Sums of squares for the Kitaev ladder in a field

Each cell n ∈ ℤ has two spins ½, with Pauli matrices (Xₙ, Yₙ, Zₙ) and (X′ₙ, Y′ₙ, Z′ₙ), and

H = Σₙ [−X′ₙXₙ₊₁ − YₙY′ₙ₊₁ − 0.5 ZₙZ′ₙ − 0.25 (Zₙ + Z′ₙ)].

Bound the ground-state energy per cell, e, by writing H as a constant plus squares.

Bounds are rounded outwards (lower ones down, upper ones up), but values after ≈ are rounded to the nearest. Gaps come from the printed numbers.

Term by term, e ≥ −3. Anticommuting terms do better: (−X′₁X₂ − Y₂Y′₃ − 0.5Z₂Z′₂)² = 2.25, which leaves −0.25Z₁ and −0.25Z′₁, so e ≥ −0.25 − 0.25 − 1.5 = −2.

A square A†A has a nonnegative mean, and a Pauli string's lies in [−1, 1]. Write ≃ for equality once summed over translates.
A = 6 − Z′₂ − 2Z₂Z′₂ − 4X′₂X₃ − 4Y₁Y′₂ has A†A = 73 + 4Z₂ − 12Z′₂ − 24Z₂Z′₂ − 48X′₂X₃ − 48Y₁Y′₂ ≃ 73 + 4Z₁ − 12Z′₁ − 24Z₁Z′₁ − 48X′₁X₂ − 48Y₁Y′₂.
The summand of H is then ≃ (1/48) A†A − 73/48 − (1/3) Z₁, so e ≥ −73/48 − 1/3 = −89/48 ≈ −1.8542.

A better choice:
B = 5 − 4Z₁ − 3Y₁Y′₂ has B†B = 50 − 40Z₁ − 30Y₁Y′₂.
C = 6 − Z′₂ − 2Z₂Z′₂ − 4X′₂X₃ − 3Y₁Y′₂ has C†C = 66 + 4Z₂ − 12Z′₂ − 24Z₂Z′₂ − 48X′₂X₃ − 36Y₁Y′₂ ≃ 66 + 4Z₁ − 12Z′₁ − 24Z₁Z′₁ − 48X′₁X₂ − 36Y₁Y′₂.
The summand of H is then ≃ (1/120) B†B + (1/48) C†C − 43/24, so e ≥ −43/24 ≈ −1.7917.

Matrix-product states of bond dimension χ give e ≤ −1.352 (χ = 2), −1.578 (χ = 4), −1.584 (χ = 8) and −1.585 (χ = 16 to 32). From its unrounded means, the best has ⟨B†B⟩ = 9.0 and ⟨C†C⟩ = 6.3. With their weights these contribute 0.075 + 0.131 = 0.206, which up to rounding is its excess over −43/24. The best product state found has −1.125, which puts the correlation energy at about 0.460. Gaps to −1.585 below are fractions of that.

A semidefinite program finds the best squares built from all strings, of limited length, in a window of sites (ordered 1, 1′, 2, …), with leftover terms of H bounded by their size:

most factors | most sites spanned | window | strings | e ≥ | gap | time
1 | 1 | 4 | 13 | −2.562 | 212% | 0.01 s
1 | 1 | 12 | 37 | −2.50001 | 199% | 0.02 s
2 | 2 | 4 | 40 | −2.157 | 124% | 0.02 s
2 | 2 | 10 | 112 | −1.644 | 13% | 0.05 s
2 | 3 | 6 | 100 | −1.651 | 14% | 0.05 s
3 | 3 | 4 | 112 | −2.157 | 124% | 0.04 s
3 | 3 | 6 | 208 | −1.647 | 13% | 0.2 s
2 | 3 | 10 | 184 | −1.636 | 11% | 0.2 s
3 | 3 | 8 | 304 | −1.643 | 13% | 2 s
3 | 4 | 6 | 397 | −1.646 | 13% | 0.7 s
4 | 4 | 6 | 640 | −1.646 | 13% | 2 s

So −1.636 ≤ e ≤ −1.585. The lower bound comes from the row (2, 3, 10), by a separate certificate that is not printed. The row (2, 3, 10) falls from −1.636 to −2.00001 when the squares may not use Yₙ anywhere, −2.00001 without Y′ₙ, −1.685 without X′ₙZₙ₊₁, −1.685 without Z′ₙXₙ₊₁, −1.659 without X′ₙ, −1.659 without Xₙ, −1.653 without ZₙX′ₙ and −1.653 without XₙZ′ₙ. Other strings, which it uses no more than these, were not tested.

uncertified mean | best row's optimum | trial state
X′ₙXₙ₊₁ | 0.567 | 0.499
YₙY′ₙ₊₁ | 0.585 | 0.499
ZₙZ′ₙ | 0.470 | 0.524
Zₙ | 0.498 | 0.650
Z′ₙ | 0.498 | 0.650